Ground state of 7 particles with the Coulomb repulsion 1/r on a hemisphere

7 identical classical particles lie on the part z ≥ 0 of the sphere ρ² + z² = 1 (ρ is the distance from the z axis). Each of the 21 pairs adds v = 1/r, with r the straight-line distance. Enclose the lowest energy E₀ over all configurations.

Bounds, including the cost of any other n, are rounded outwards (lower ones down, upper ones up). Gaps come from the printed bounds.

The tangent in r² at r = 1.53 gives v ≥ 0.98039 − 0.13961r² (rounded outwards). All points lie in a ball of squared radius 1, so Σ_pairs r² ≤ 49, and E₀ ≥ 13.74. A regular 7-gon at ρ = 1 has the distances 0.868, 1.564, 1.95. Unrounded, they give v = 1.1524, 0.63952, 0.51286, so E₀ ≤ 16.134.

The best of 600 numerical descents (point group C6v), with its particles grouped by place on the meridian, and with distances and energies from the unrounded positions:
particles | ρ | z | azimuths φ (°) | nearest r | Σv within
1 | 0 | 1 | – | 1.414 | 0
6 | 1 | 0 | 0 60 120 180 240 300 | 1 | 10.964102
Pairs between rows add 4.242641. The total, verified and rounded up, gives E₀ ≤ 15.20675.

Let K(x, x′) = Σ_m K_m(s, s′) cos m(φ − φ′), s being the place on the meridian. If each K_m is a positive semidefinite form in a few functions of s, then Σ_ij K, with i = j included, is a sum of squares. Subtracting it and sharing the one-body terms among the pairs gives E₀ ≥ 21 min [v − 2K(x, x′) + W(x) + W(x′)] with W = −K(x, x)/6. With functions adapted to the trial configuration above, a semidefinite program picks K at sampled positions, and the minimum is then bounded rigorously on small cells that cover all positions. Its dual, the relaxed optimum, is a pair distribution that no configuration need have. The table gives its (uncertified) particle count and mean z in zones cut midway between the rows above, omitting zones with under 0.01 and merging neighbours whose means nearly coincide. Gaps are relative to 7a|v′(a)| = 7.00, with a = 1.00 the median nearest distance.
functions for m = 0, 1, … | relaxed optimum | lower bound | gap | seconds
3 1 | 7 at ≈0 | 13.74 | 21% | 6.9
3 2 1 1 | 1.3 at 0.94, 5.7 at 0.01 | 15.080 | 1.8% | 6.6
5 3 2 2 1 | 1 at 1, 6 at ≈0 | 15.20629 | 0.0066% | 5.3

A harmonic costs nothing on a thin ring where its own sum vanishes. On the trial's largest row, the unrounded angles give Σ_ij cos m(φ − φ′) = 0 for m = 1 to 4. Most of the best kernel's gap of 0.00046 is lost in passing from sampled positions to whole cells.

The number n of particles with z > cos(π/4) ≈ 0.707 is 1 in the trial and 1 in the best kernel's relaxed optimum. Once n is fixed, pairs with two, one or no particles there can have separate minima. For n = 1 a new kernel gives 6 × 0.72362313 + 15 × 0.7243161 ≥ 15.20648. One more kernel is made for n = 0 and one for n = 2 to 7 together (21 s in all), and each n takes the best bound from any kernel, the earlier ones included:
n | E, at least
0 | 15.41635
1 | 15.20648
2 | 15.29732
3 | 15.45292
4 to 7 | 15.57533
Every ground state thus has n = 1, and any other n costs at least 0.09 more. In all, 15.20648 ≤ E₀ ≤ 15.20675, a gap of 0.0039% against the tangent's 21%.